Ground state of 21 particles with the inverse-cube repulsion 1/r³ in a 3D harmonic trap

21 identical classical particles move in 3 dimensions, each with the energy U = ρ²/2 at distance ρ from the centre. Each of the 210 pairs adds v = 1/r³, with r the straight-line distance. Enclose the lowest energy E₀ over all configurations.

Bounds are rounded outwards (lower ones down, upper ones up). Gaps come from the printed bounds, and shares of the gap are rounded so that they add up.

The tangent in r² at r = 2.3 gives v ≥ 0.20547 − 0.023306r² (rounded outwards). As Σ_pairs r² ≤ 21 Σρ², each particle is left with U − 0.489426ρ² ≥ 0, and E₀ ≥ 43.1.

The best of 600 numerical descents (point group C2v), with its particles grouped by ρ, and with distances and energies from the unrounded positions:
particles | ρ | nearest r | ΣU | Σv within
2 | 0.62 | 1.239 | 0.384 | 0.526
19 | 1.77 to 2.03 | 1.44 to 1.58 | 34.453 | 16.755
Pairs between rows add 5.944. The total, verified and rounded up, gives E₀ ≤ 58.07.

Let K(x, x′) = Σ_m K_m(ρ, ρ′) P_m(cos γ), with Legendre polynomials of the angle γ at the centre. If each K_m is a positive semidefinite form in a few functions of ρ, then Σ_ij K, with i = j included, is a sum of squares. Subtracting it and sharing the one-body terms among the pairs gives E₀ ≥ 210 min [v − 2K(x, x′) + W(x) + W(x′)] with W = [U − K(x, x)]/20. With functions adapted to the trial configuration above, a semidefinite program picks K at sampled positions, and the minimum is then bounded rigorously on small cells, and far out by the growth of U. Its dual, the relaxed optimum, is a pair distribution that no configuration need have. The table gives its (uncertified) particle count and mean ρ in zones cut midway between the rows above. Gaps are relative to 21a|v′(a)| = 19.8, with a = 1.47 the median nearest distance.
functions for m = 0, 1, … | relaxed optimum | lower bound | gap | seconds
3 1 1 1 | 1.74 at 0.84, 19.26 at 1.61 | 48.23 | 50% | 4.4
4 2 2 1 1 | 1.06 at 0.4, 19.94 at 1.78 | 55.12 | 15% | 5.3
5 3 2 2 2 1 1 | 1.99 at 0.57, 19.01 at 1.88 | 57.20 | 4.4% | 6.3
5 4 3 3 2 2 2 1 1 | 1.85 at 0.58, 19.15 at 1.89 | 57.73 | 1.7% | 7.0
6 5 4 4 3 3 2 2 1 1 1 0 1 | 1.91 at 0.6, 19.09 at 1.89 | 57.78 | 1.5% | 8.9

A harmonic costs nothing on a thin shell where its own sum vanishes. On the trial's largest row, the unrounded angles give Σ_ij P_m(cos γ) = 0.0001, 0.08, 0.07, 0.34, 0.57, 2.19, 38.01, 71.21, 13.5, 3.44, 4.51, 6.96 for m = 1 to 12. Of the best kernel's gap of 0.29 (with shares from unrounded values), 23% is the trial's Σ_ij K, led by m = 6 (6%), m = 4 (4%), m = 5 (4%) and m = 9 (3%). Passing from sampled positions to whole cells loses 12%, and the rest is pairs above the minimum.

The number n of particles with ρ < 1.1875 is 2 in the trial and 1.91 in the best kernel's relaxed optimum. Once n is fixed, pairs with two, one or no particles there can have separate minima. For n = 2 a new kernel gives 1 × 0.28617 + 38 × 0.27529 + 171 × 0.27521 ≥ 57.80. One more kernel is made for n = 0 to 1 together and one for n = 3 to 21 together (28 s in all), and each n takes the best bound from any kernel, the earlier ones included:
n | E, at least
0 | 58.11
1 | 57.90
2 | 57.80
3 | 57.87
4 | 57.97
5 to 21 | 58.08
Bounds above 58.07 rule out all but n = 1 to 4 for a ground state. In all, 57.80 ≤ E₀ ≤ 58.07, a gap of 1.4% against the tangent's 76%.